Hydrogen in a hard sphere with an electric field

In atomic units and without spin, H = ½p² − 1/r + 0.09z in the continuum ball r < 4, with ψ = 0 at its wall. Enclose E, the lowest level with L_z = 1. Levels are counted within that sector.

Bounds are rounded outwards (lower ones and floors down, upper ones up). Gaps come from the printed numbers.

Split off U = 0.09z, which is at least −0.36 in the ball. The rest separates, and local energies bound its first levels:
level | orbital | at least | with U = −0.36
1 | 2p | 0.1435 | −0.2165
2 | 3d | 0.6213 | 0.2613
3 | 4f | 1.1430 | 0.7830

Try f = r(4 − r)Y(1, 1), where Y(ℓ, m) are normalized spherical harmonics with Condon–Shortley signs.
  zY(1, 1) = r[(√5/5)Y(2, 1)], and ⟨r⟩ = 5/2.
With ⟨½p²⟩ = 21/32 and ⟨1/r⟩ = 7/16, E ≤ 0.65625 − 0.4375 ≤ 0.2188, and the variance is 0.1817. Temple's bound E ≥ ⟨H⟩ − variance/(ρ − ⟨H⟩) needs a floor ρ under level 2 but above ⟨H⟩, and 0.2613 is one.

To raise it, replace U by sU − 0.36(1 − s), so that every level rises with s. A floor ρ for one level then stays valid at larger s. There, each negative root of (H − ρ)v = μ(H − ρ)²v in a basis gives a floor ρ + 1/μ for one of the levels below (Lehmann). With 105 polynomials, and each s chosen beforehand from their Ritz values:
s | floor used | new floors, from level 1 | seconds, given the matrices
1 | 0.7830 for level 3 | 0.1260, 0.6119 | 0.004
With ρ = 0.6119 as the floor for level 2, the single function f gives about 0.21875 − 0.1817/0.3932, so E ≥ −0.25. Four orthogonal functions, each normalized, do better:
function | row of H | row of H² | coefficient
r(4 − r)Y(1, 1) | 0.21875, 0.31468, 0.10392, 0 | 0.229550, 0.936956, 0.116913, 0.089317 | 20
r(4 − r)(r − 5/2)Y(1, 1) | 0.31468, 1.48125, 0.04830, 0.08898 | 0.936956, 4.510250, 0.191184, 0.440595 | −4
r²(4 − r)Y(2, 1) | 0.10392, 0.04830, 0.75000, 0.49758 | 0.116913, 0.191184, 1.162651, 3.117821 | −4
r²(4 − r)(r − 14/5)Y(2, 1) | 0, 0.08898, 0.49758, 2.55357 | 0.089317, 0.440595, 3.117821, 13.410036 | 1
That mixture has ⟨H⟩ ≈ 55.63069/433 ≈ 0.12848, ⟨H²⟩ ≈ 8.600652/433 ≈ 0.019863 and variance 0.00336, so 0.1215 ≤ E ≤ 0.1285.

Lehmann's lower bound is Temple's for the best mixture. Here it and Ritz's upper bound use polynomials in r, x, y and z that vanish at the wall, and Δ ≈ 0.486 is the distance to level 2.
degree | functions | Lehmann from 0.2613 | Lehmann from 0.6119 | Ritz | gap/Δ | seconds, given the matrices
2 | 1 | −4.1 | −0.25 | 0.22 | 0.97 | 0.003
3 | 3 | 0.059 | 0.119 | 0.132 | 0.027 | 0.003
4 | 6 | 0.1237 | 0.12602 | 0.12619 | 3.5e-4 | 0.003
5 | 10 | 0.12578 | 0.126058 | 0.126079 | 4.3e-5 | 0.004
6 | 15 | 0.126057 | 0.1260713 | 0.1260730 | 3.5e-6 | 0.003
8 | 28 | 0.1260727111 | 0.1260727158 | 0.1260727177 | 3.9e-9 | 0.004

The best function has ⟨z⟩ ≈ −0.385 (f has 0), and its largest weights are 0.96458 on Y(1, 1), 0.03499 on Y(2, 1), 4.2e-4 on Y(3, 1) and 2.5e-6 on Y(4, 1) (uncertified).

Scaling the applied field:
factor | steps in s | level 2's floor before | after | lower | upper
0.1 | 0 | 0.5853 | 0.5853 | 0.143351 | 0.143352
0.3 | 1 | 0.5133 | 0.6205 | 0.141946 | 0.141947
0.7 | 1 | 0.3693 | 0.6167 | 0.134946 | 0.134947
1 | 1 | 0.2613 | 0.6119 | 0.126072 | 0.126073
1.3 | 1 | 0.1533 | 0.6056 | 0.114159 | 0.114160